Ground-state phase diagram of the Ising model on the stuffed kagome lattice

The infinite stuffed kagome lattice consists of the integer points (x, y), of type A where x and y are both even and B elsewhere, with metric R² = x² + xy + y². Each site has a spin σ = ±1, and H = Σ J σᵢσⱼ, counting each pair once, with couplings labelled by symmetry class.

class | R² | example | pairs per site
1 | 1 | (0,0) to (1,0), A–B | 3/2
1′ | 1 | (1,0) to (0,1), B–B | 3/2
2 | 3 | (0,0) to (1,1), A–B | 3/2
3′ | 4 | (0,0) to (2,0), A–A | 3/4

Bound the ground-state energy per site, E₀, for all real J₁, J₁′, J₂ and J₃′.

With spatial averages C = ⟨σᵢσⱼ⟩, the energy per site is E = (3/2)J₁C₁ + (3/2)J₁′C₁′ + (3/2)J₂C₂ + (3/4)J₃′C₃′. An inequality that holds in every state of a small cluster can be averaged over all the cluster's symmetry images. That makes it a linear constraint on these moments in any configuration, periodic or not. Below, a, b, c, … are the values on a cluster's sites, in order, and brackets give the classes of their pairs.

On the straight row a (0,0), b (1,0), c (2,0) [ab, bc in class 1; ac in 3′], ⟨(a−b+c)²⟩ = 3 − 4C₁ + 2C₃′ ≥ 1, as the sum is odd, so L₁ = 1 − 2C₁ + C₃′ ≥ 0.
On the equilateral triangle a (0,0), b (1,0), c (0,1) [ab, ac in 1; bc in 1′], (b+c−a)² ≥ 1 gives L₂ = 1 − 2C₁ + C₁′ ≥ 0.
On (0,0), (1,0), (1,1) [ab in 1; bc in 1′; ac in 2], (a−b+c)² ≥ 1 gives L₃ = 1 − C₁ − C₁′ + C₂ ≥ 0.
On (0,0), (2,0), (0,1) [ac in 1; bc in 2; ab in 3′], (b+c−a)² ≥ 1 gives L₄ = 1 − C₁ + C₂ − C₃′ ≥ 0.
On (0,0), (2,0), (0,2) [all pairs in class 3′], (a+b+c)² ≥ 1 gives L₅ = 1 + 3C₃′ ≥ 0.
On (1,0), (0,1), (1,1) [all pairs in class 1′], (a+b+c)² ≥ 1 gives L₆ = 1 + 3C₁′ ≥ 0.
On the sites of L₃, (a+b−c)² ≥ 1 gives L₇ = 1 + C₁ − C₁′ − C₂ ≥ 0.
On the sites of L₄, (a−b+c)² ≥ 1 gives L₈ = 1 + C₁ − C₂ − C₃′ ≥ 0.
On the sites of L₁, (a+b+c)² ≥ 1 gives L₉ = 1 + 2C₁ + C₃′ ≥ 0.
On the sites of L₂, (a+b+c)² ≥ 1 gives L₁₀ = 1 + 2C₁ + C₁′ ≥ 0.
On a (0,0), b (1,0), c (2,0), d (0,1), e (0,2) [ab, ad, bc, de in 1; bd in 1′; be, cd in 2; ac, ae, ce in 3′], ⟨(a−b+c−d+e)²⟩ = 5 − 8C₁ + 2C₁′ − 4C₂ + 6C₃′ ≥ 1, so L₁₁ = 2 − 4C₁ + C₁′ − 2C₂ + 3C₃′ ≥ 0.
On a (0,0), b (1,0), c (2,0), d (0,1), e (1,1) [ab, ad, bc, ce in 1; bd, be, de in 1′; ae, cd in 2; ac in 3′], ⟨(b+d+e−a−c)²⟩ = 5 − 8C₁ + 6C₁′ − 4C₂ + 2C₃′ ≥ 1, so L₁₂ = 2 − 4C₁ + 3C₁′ − 2C₂ + C₃′ ≥ 0.
On the sites of L₁₁, ⟨(a+b+c+d+e)²⟩ = 5 + 8C₁ + 2C₁′ + 4C₂ + 6C₃′ ≥ 1, so L₁₃ = 2 + 4C₁ + C₁′ + 2C₂ + 3C₃′ ≥ 0.
On the sites of L₁₂, ⟨(a+b+c+d+e)²⟩ = 5 + 8C₁ + 6C₁′ + 4C₂ + 2C₃′ ≥ 1, so L₁₄ = 2 + 4C₁ + 3C₁′ + 2C₂ + C₃′ ≥ 0.

These enclose a polytope with 10 vertices. As E is linear, its least value at a vertex bounds E₀ from below.

vertex | k with Lₖ = 0 | C₁ | C₁′ | C₂ | C₃′ | E
I | 1, 2, 3, 4, 7, 8, 11, 12 | 1 | 1 | 1 | 1 | (6J₁ + 6J₁′ + 6J₂ + 3J₃′)/4
II | 2, 4, 6, 8, 12 | 1/3 | −1/3 | 1/3 | 1 | (2J₁ − 2J₁′ + 2J₂ + 3J₃′)/4
III | 4, 6, 8, 10, 14 | −1/3 | −1/3 | −1/3 | 1 | (3J₃′ − 2J₁ − 2J₁′ − 2J₂)/4
IV | 3, 4, 7, 8, 9, 10, 13, 14 | −1 | 1 | −1 | 1 | (6J₁′ + 3J₃′ − 6J₁ − 6J₂)/4
V | 1, 2, 5, 6, 11, 12 | 1/3 | −1/3 | −1/3 | −1/3 | (2J₁ − 2J₁′ − 2J₂ − J₃′)/4
VI | 5, 6, 9, 10, 13, 14 | −1/3 | −1/3 | 1/3 | −1/3 | (2J₂ − 2J₁ − 2J₁′ − J₃′)/4
VII | 1, 3, 5, 7, 11 | 1/3 | 1 | 1/3 | −1/3 | (2J₁ + 6J₁′ + 2J₂ − J₃′)/4
VIII | 1, 2, 3, 4, 5, 6, 13, 14 | 1/3 | −1/3 | −1 | −1/3 | (2J₁ − 2J₁′ − 6J₂ − J₃′)/4
IX | 3, 5, 7, 9, 13 | −1/3 | 1 | −1/3 | −1/3 | (6J₁′ − 2J₁ − 2J₂ − J₃′)/4
X | 5, 6, 7, 8, 9, 10, 11, 12 | −1/3 | −1/3 | 1 | −1/3 | (6J₂ − 2J₁ − 2J₁′ − J₃′)/4

Periodic structures realize these:
I: σ = +1 everywhere.
II: σ = +1 only at (1,1), with periods (2,0), (0,2) (4-site cell).
III: σ = −1 only where x ≡ 0 mod 2 (4-site cell).
IV: σ = −1 on type A and σ = +1 on type B.
V: σ = −1 only at (0,0), (1,0), (0,1), (1,3), with periods (2,0), (−2,4) (8-site cell).
VI: σ = −1 only where 2x + y ≡ 0, 1 mod 4 (8-site cell).
VII: σ = −1 only at (0,0), with periods (2,2), (−2,4) (12-site √3×√3 cell).
VIII: σ = −1 only at (0,0), (0,1), (3,1), (0,2), (1,2), with periods (2,2), (−2,4) (12-site √3×√3 cell).
IX: σ = +1 only at (0,0), (2,0), with periods (2,2), (−2,4) (12-site √3×√3 cell).
X: σ = −1 only where x − y ≡ 0 mod 3 (12-site √3×√3 cell).

As all 10 are realized, the bound is always exact. A realized vertex is a ground state wherever no adjacent vertex (in brackets) is lower, for example:
VIII: J₁ + 2J₁′ + 3J₂ + J₃′ ≥ 0 (I), 2J₂ + J₃′ ≥ 0 (II), J₂ + J₃′ ≥ J₁ (III), 2J₁′ + J₃′ ≥ 2J₁ (IV), J₂ ≥ 0 (V), 2J₂ ≥ J₁ (VI), J₁′ + J₂ ≥ 0 (VII), 2J₁′ + J₂ ≥ J₁ (IX).
IX: J₃′ ≥ J₁ + J₂ (IV), J₂ ≥ 2J₁′ (VI), J₁ + J₂ ≥ 0 (VII), J₁ ≥ 2J₁′ + J₂ (VIII), J₂ ≥ J₁′ (X).
X: 2J₁ + 2J₁′ + J₃′ ≥ 0 (I), J₁ + J₃′ ≥ J₂ (II), J₃′ ≥ 2J₂ (III), 2J₁′ + J₃′ ≥ J₁ + 3J₂ (IV), J₁ ≥ 2J₂ (V), J₂ ≤ 0 (VI), J₁ + 2J₁′ ≥ J₂ (VII), J₁′ ≥ J₂ (IX).

The last table starts from the box in which each moment has its own range, and admits the Lₖ by cluster size. It counts the region's vertices and those that a structure realizes. The searches whose results were kept took 0.5 s.

inequalities | vertices | realized | relative volume
none | 16 | 2 | 13.5
up to 3 sites | 14 | 8 | 1.28
up to 5 sites | 10 | 10 | 1.00